Inner projections for two particles on a sphere, with Lorentzian repulsion

Two spin-½ fermions on the surface of a sphere in ℝ³ have H = −½(∇₁² + ∇₂²) + V, with V = 3/(1 + r²) along the chord r, for unit radius. E is the lowest level of symmetry ³Dᵉ, whose states are functions of r times x₁y₁ − x₂y₂.

Bounds are rounded outwards (lower ones down, upper ones up). Gaps come from the printed numbers.

Write the state as f(r) times the free state with orbital momenta 0 and 2. On f, H = 3 + K + V, and means ⟨…⟩ have the weight r³(4 − r²) on [0, 2]. Here Krᵏ = ¼k(k + 6) rᵏ − k(k + 2) rᵏ⁻², so Kr² = −8 + 4r² and Kr³ = −15r + (27/4)r³. Its levels are 0, 4, 10, … ⟨Krᵏ⟩ = 0 and ⟨r⟩ = 48/35 give ⟨r²⟩ = 2, ⟨r³⟩ = 64/21, ⟨r⁴⟩ = 24/5, ⟨r⁵⟩ = 256/33, ⟨r⁶⟩ = 64/5, ⟨r⁷⟩ = 3072/143 and ⟨r⁸⟩ = 256/7.

Schwarz's inequality gives V ≥ |g⟩⟨g|/⟨g²/V⟩ for any g. Choosing g = (K − ε)f makes this weaker repulsion solvable: it lifts as many of K's levels above ε as the quadratic form G = ⟨fg⟩ + ⟨g²/V⟩ has negative directions. Try f = 1, with Kf = 0 and 1/V = (1 + r²)/3:
⟨(1 + r²)f²⟩ = ⟨1 + r²⟩ = 1 + 2 = 3.
So G = ε² − ε, negative from 0 to 1.000. Hence E − 3 ≥ 1.000.

At ε = 1.077, one level must be lifted:
f = 1 + 0.233r² − 0.0495r³
g = −2.941 + 0.7425r + 0.681059r² − 0.2808135r³
⟨fg⟩ ≈ ⟨−2.941 + 0.7425r − 0.004194r² + 0.0377685r³ + 0.121933r⁴ − 0.099141966r⁵ + 0.013900268r⁶⟩ ≈ −1.821898
⟨g²/V⟩ ≈ ⟨2.8831603 − 1.455795r + 1.7315994r² − 0.56808913r³ − 1.1359498r⁴ + 0.7602055r⁵ + 0.041896512r⁶ − 0.12750037r⁷ + 0.026285407r⁸⟩ ≈ 1.821855.
G ≈ −0.000043 < 0, so E − 3 ≥ 1.077. Bazley's projection on 1, 2, 4, 8 and 16 of K's eigenfunctions gives 1.000, 1.0709, 1.077102, 1.077185408 and 1.077185436.

Building f from the first n of 1, r², r³, …, with Rayleigh–Ritz in the same, encloses E − 3. Gaps are relative to V's shift of this level, about 1.08.
n | lower | upper | gap | time
2 | 1.0709 | 1.0782 | 0.68% | 10 ms
3 | 1.07702 | 1.07720 | 0.017% | 40 ms
4 | 1.0771815 | 1.0771857 | 0.00039% | 20 ms
6 | 1.07718515 | 1.07718545 | 2.8×10⁻⁵% | 30 ms
8 | 1.0771854349 | 1.0771854364 | 1.4×10⁻⁷% | 40 ms
So, with Bazley's lower bound, 4.077185436 ≤ E ≤ 4.0771854364.